Josephson array at offset charge 1/3 on the plaquette square lattice: moment bootstrap

On the infinite plaquette square lattice (disjoint 2×2 plaquettes, joined by link bonds), each site has a phase θ and an integer charge n = −i∂/∂θ. A site has 2 plaquette bonds and 2 link bonds. With ν = n − 1/3 and θ_ij = θ_i − θ_j,
H = ½ Σ ν_i² − (1/8) Σ_plaquette cos θ_ij − (1/32) Σ_link cos θ_ij.
Bound the ground-state energy per site, e.

Bounds and proved ranges are rounded outwards (lower ends down, upper ends up). Gaps come from the rounded bounds.

A first lower bound is an uncertainty relation. Let C + iS = (1/8) Σ_plaquette exp i(θ − θ_j) + (1/32) Σ_link exp i(θ − θ_j) around a site, so that C² + S² ≤ 25/256. For A = ν − i(0.8)S, A†A ≥ 0 reads ν² ≥ 0.8C − 0.64S². A site's energy is at least ½ν² − ½C ≥ 0.32C² − 0.1C − 1/32, so e ≥ −5/128. Using instead ν² ≥ 1/9 and C ≤ 5/16 gives −29/288.

Trial states give the upper bounds 0.05481 from a mean-field product with ⟨n⟩ = 0.06 and |⟨exp iθ⟩| = 0.29; 0.04765 from a product of clusters of 4 sites. A pair gas starts from n = 0 everywhere, with energy 0.055556. Exciting a bond to the normalized first-order correction to its two sites costs Δ = 1, with matrix element τ = 0.08839 and 0.02210 on plaquette and link bonds. Let ψ be the square root of a distribution that excites disjoint bonds with weight y² each, y = 0.086 and 0.021. As ψ ≥ 0 and no off-diagonal element of H is positive, other hops can be dropped, and a bond that is excited with probability w adds at most w(Δ − 2τ/y). The monomer–dimer recursion gives w ≥ 0.007223 and 0.0004277. With 1 and 1 bonds per site that adds at most −0.008096, so e ≤ 0.04746.

The bootstrap works with the moments of a large periodic lattice's ground state, which stays a ground state when averaged over the space group, complex conjugation and the global phase. Let 1 be a neighbour of site 0 across a plaquette bond and 2 be a neighbour across a link bond, with a prime for another such neighbour, and average over the choices. Products are Weyl-ordered. Then
e = ½⟨ν²⟩ − (1/8)⟨cos(θ₀ − θ₁)⟩ − (1/32)⟨cos(θ₀ − θ₂)⟩.
Minimizing this under constraints that the ground state obeys gives a lower bound. For any operators O, the matrix ⟨O†O′⟩ is positive (positivity), and ⟨[H, O]⟩ = 0 (stationarity). As no O can lower the energy, the matrix G(O, O′) = ½⟨O†[H, O′] + O′†[H, O]⟩ is positive too (stability). For example,
⟨[H, ν₀ exp i(θ₀ − θ₁)]⟩ = −1/16 − (1/16)⟨cos(θ₁ − θ₁′)⟩ − (1/32)⟨cos(θ₁ − θ₂)⟩ − ⟨ν₀ν₁ cos(θ₀ − θ₁)⟩ + ⟨ν₀² cos(θ₀ − θ₁)⟩ + (1/16)⟨cos(2θ₀ − 2θ₁)⟩ + (1/16)⟨cos(2θ₀ − θ₁ − θ₁′)⟩ + (1/32)⟨cos(2θ₀ − θ₁ − θ₂)⟩ = 0
⟨[H, ν₀ exp i(θ₀ − θ₂)]⟩ = −1/64 − (1/8)⟨cos(θ₁ − θ₂)⟩ − (1/64)⟨cos(θ₂ − θ₂′)⟩ − ⟨ν₀ν₂ cos(θ₀ − θ₂)⟩ + ⟨ν₀² cos(θ₀ − θ₂)⟩ + (1/64)⟨cos(2θ₀ − 2θ₂)⟩ + (1/8)⟨cos(2θ₀ − θ₁ − θ₂)⟩ + (1/64)⟨cos(2θ₀ − θ₂ − θ₂′)⟩ = 0
G(exp(iθ), exp(iθ)) = 1/2 + ⟨ν⟩
G(exp(−iθ), exp(−iθ)) = 1/2 − ⟨ν⟩
G(exp i(θ₀ − θ₁), exp i(θ₀ − θ₁)) = 1

The first rung is positivity for the operators 1, ν₀, and ν_j and exp ±iθ_0j for the 4 neighbours j of site 0. Later rungs add stationarity and stability, which grow with the moments in use, and these groups of operators (not counting any that the first rung has):
phases (25 operators): exp iθ within three steps
far (32 operators): ν and exp iθ_ij on bonds with an end within one step
two-step (28 operators): exp iθ_ik for two-step paths ijk that contain site 0
doubles (44 operators): exp 2iθ_ij on bonds at site 0, and exp ±i(θ_ji + θ_jk) for paths ijk that contain site 0
kicks (52 operators): exp iθ_i times 1, ν_i, ν_j or exp iθ_ij, and adjoints, on the same bonds
currents (16 operators): ν_i exp ±iθ_ij there
integers: ⟨O†N(N − 1)O′⟩ is positive for phase factors O, as N = n₀ or n₀ + n_j is a whole number
Each dual certificate is checked in interval arithmetic. Its residual is controlled by a priori bounds from ⟨ν²⟩ ≤ 0.43, which holds because e is at most the energy of n = 0.

Each row keeps the earlier constraints. Where there was a choice, the first column shows the gap that each candidate would leave, and the best was taken. Gaps to 0.04746 are relative to the best trial state's gain over the state n = 0, which is 1/18 − 0.04746 ≈ 0.00810.
gap if added | added | moments | largest matrix | e ≥ | gap | seconds (other candidates excluded)
– | first rung | 28 | 14 | −0.02796 | 931% | 0.01
phases 931%, far 898%, two-step 827%, doubles 794%, kicks 729%, currents 732%, integers 404%, stationarity 931%, stability 931% | integers | 154 | 14 | 0.01472 | 404% | 0.04
phases 379%, far 374%, two-step 281%, doubles 321%, kicks 107%, currents 97%, stationarity 330%, stability 404% | currents | 168 | 30 | 0.03961 | 97% | 0.06
phases 91%, far 90%, two-step 74%, doubles 85%, kicks 90%, stationarity 82%, stability 97% | two-step | 624 | 58 | 0.04145 | 74% | 0.4
phases 74%, far 70%, doubles 66%, kicks 74%, stationarity 68%, stability 74% | doubles | 1069 | 102 | 0.04210 | 66% | 1
phases 66%, far 64%, kicks 66%, stationarity 45%, stability 66% | stationarity | 1069 | 102 | 0.04379 | 45% | 2
phases 45%, far 42%, kicks 45%, stability 45% | far | 1506 | 134 | 0.04402 | 42% | 4
phases 42%, kicks 42%, stability 42% | phases | 1522 | 134 | 0.04402 | 42% | 3
kicks 42%, stability 42% | kicks | 1573 | 134 | 0.04402 | 42% | 4
– | stability | 1822 | 134 | 0.04402 | 42% | 6
The last rung has 132 stationarity equations. Its gap is 697% without integers, 73% without currents, 64% without stationarity, 55% without doubles, 50% without two-step, 45% without far and still 42% without any one of phases, kicks or stability.

Some optimal moments of the first and last rungs follow. They are uncertified, and quantities at an optimum use their unrounded values. Extremizing a moment on the last rung, with the energy held below the best trial state's, proves a range for it. A dash marks a first-rung moment that isn't in e, or a range that wasn't calculated.
moment | first rung | last rung | proved range
⟨ν⟩ | – | −0.25 | −0.34 to −0.10
⟨ν²⟩ | 0.045 | 0.160 | 0.125 to 0.208
⟨cos(θ₀ − θ₁)⟩ | 0.33 | 0.24 | 0.11 to 0.38
⟨cos(θ₀ − θ₂)⟩ | 0.291 | 0.180 | –
⟨ν₀ν₁⟩ | – | 0.050 | –
⟨cos(2θ₀ − 2θ₁)⟩ | – | 0.004 | –
The bounds leave open whether the mean charge ⟨n⟩ = ⟨ν⟩ + 1/3 is exactly 0. In all, 0.04402 ≤ e ≤ 0.04746.

With integers, currents, two-step, doubles and stationarity added, at other Josephson couplings:
factor | e ≥ | trial state's e | ⟨ν⟩
1/4 | 0.0550327 | 0.0550376 | −0.33335 to −0.33326
1/2 | 0.053408 | 0.053494 | −0.3335 to −0.3306
2 | −0.019 | 0.001 | −0.30 to 0.16
4 | −0.187 | −0.153 | −0.28 to 0.26